Rotational levels of ¹³⁸Ba¹³⁰Te up to J = 80

For the ¹Σ⁺ state of ¹³⁸Ba¹³⁰Te, let ρ = r/(2.934 Å) > 0 be the scaled bond length and z = 1 − 1/ρ. At rotational quantum number J, in cm⁻¹,

H_J = 0.02927(−d²/dρ² + J(J + 1)/ρ²) + V, V = 316900z² − 374000z³ − 762000z⁴ − 608000z⁵ + 32000000z⁶.

The constant B = 0.02927 belongs to the reduced mass 66.893 u. V was fitted to CCSD(T)/def2-TZVPP energies from 2.65 to 3.31 Å (rms error 2 cm⁻¹ about its unrounded minimum) and made to keep a single well outside that range; the rounded numbers define H_J.

Bound the lowest eigenvalue E(J) for J ≤ 80, and the rotational constant B₀ = 0.02927⟨1/ρ²⟩ of the J = 0 state. All claims are about this model, not about experiment.

Bounds, including the coefficients of linear ones, the range of B₀'s percentage change and any figure marked "at least", are rounded outwards (lower ones down, upper ones up). Gaps and percentages come from the printed numbers.

By Sturm's theorem V ≥ 255200(z − 0.00012)² − 0.02 for all z < 1. The right side is Kratzer's potential, 255200/ρ² − 510338.8/ρ + 255138.7. Its 1/ρ² term joins the centrifugal one, leaving a Coulomb problem at any J. With g = 255200/0.02927 = 8718824.74 and n = ½ + √(g + (J + ½)²),

E(J) ≥ 255200·0.99988²·(1 − g/n²) − 0.02.

At J = 0, n = 2953.265650 and E ≥ 86.3; at J = 80, n = 2954.362723 and E ≥ 275.7. The curve 254000z², also under V and with its own g = 8677827.13, gives a lower bound β on the next level when n is raised by 1.

Trial functions ρ^p exp(−bρ) have rational moments. For J = 0 take p = 3286.9 and b = 3285, so that (6573.8 − k)⟨zᵏ⁺¹⟩ = (3.8 − 2k)⟨zᵏ⟩ + k⟨zᵏ⁻¹⟩ and ⟨z⟩ = 0.000578, ⟨z²⟩ = 0.000152300, ⟨z³⟩ = 1.71×10⁻⁷, ⟨z⁴⟩ = 6.95×10⁻⁸, ⟨z⁵⟩ = 5.99×10⁻¹¹ and ⟨z⁶⟩ = 5.28×10⁻¹¹. The kinetic energy is 0.02927·3285²/6572.8 = 48.0555 and ⟨V⟩ = 48.2640 − 0.0641 − 0.0529 − 4×10⁻⁵ + 0.0017. The sum ε, rounded up below, is an upper bound, and with the variance σ² Temple's lower bound is ε − σ²/(β − ε).

J | Kratzer's bound | p | b | ε | σ² | β | Temple's bound
0 | 86.3 | 3286.9 | 3285 | 96.205 | 2.96 | 258.4 | 96.185
20 | 98.6 | 3286 | 3284 | 108.485 | 2.97 | 270.7 | 108.466
40 | 134.3 | 3285.4 | 3283 | 144.152 | 2.98 | 306.4 | 144.133
60 | 193.3 | 3283 | 3280 | 203.190 | 3.00 | 365.4 | 203.170
80 | 275.7 | 3283.86 | 3280 | 285.572 | 2.99 | 447.7 | 285.552

At J = 80 the gap between the bounds, relative to the rotational energy 189.4, is 5.2% with Kratzer's curve (200 ms) and 0.011% with Temple's (60 ms, given β). Mixing in the powers ρ^(p−2) to ρ^(p+2) gives [285.565884, 285.565888], or 2.1×10⁻⁶% (4 ms, given β, p and b), and with ρ^(p−4) to ρ^(p+4) the gap is 5.3×10⁻⁷% (7 ms). Those nine functions give 96.199001 ≤ E(0) ≤ 96.199002, 108.479677 ≤ E(20) ≤ 108.479678, 144.146696 ≤ E(40) ≤ 144.146697, 203.184192 ≤ E(60) ≤ 203.184193 and 285.565887 ≤ E(80) ≤ 285.565888.

H_J is linear in λ = J(J + 1), so E is a minimum of linear functions and concave in λ. It lies above the chord from λ = 0 to 6480, and below the line given by the J = 0 trial function, whose ⟨1/ρ²⟩ is 6570²/(6573.8·6572.8). For all 81 values of J at once,

96.199 + 0.0292232λ ≤ E(J) ≤ 96.205 + 0.0292407λ.

At J = 40 (λ = 1640) this reads 144.125048 ≤ E ≤ 144.159748. The chord loses 0.022 there, against 9.8 for Kratzer's curve.

B₀ is the slope at λ = 0, so it lies between the slopes of the chords on either side. The operator is just as well defined for the unphysical λ = ±¼. Thirteen functions give E ≥ 96.19169097561 at λ = −¼, E ≤ 96.19900118660 at 0 and E ≥ 96.20631139723 at ¼, so 0.0292408425 ≤ B₀ ≤ 0.0292408440. Zero-point motion thus changes the rotational constant of ¹³⁸Ba¹³⁰Te by −0.09962% to −0.09961%. Dunham's first-order estimate, with ω = 2√(0.02927·316900) and a₁ = −374000/316900 − 2, is B + 3B²(1 + a₁)/ω = 0.0292409091, too high by at least 6.5×10⁻⁸.

Concavity also makes the rigid rotor E(0) + B₀λ an upper bound. Its certified excess, beside the usual centrifugal estimate (0.02927²/316900)λ², is:

J | excess | estimate
20 | [0.0004768, 0.0004795] | 0.00047689
40 | [0.0072857, 0.0072902] | 0.0072713
60 | [0.0362915, 0.0362991] | 0.0362147
80 | [0.113772, 0.113785] | 0.113520

At J = 80 the estimate is too low by at least 0.00025.

Gaps and ratios use the printed bounds unless stated. Intermediate decimals and uncertified values are each rounded from full precision.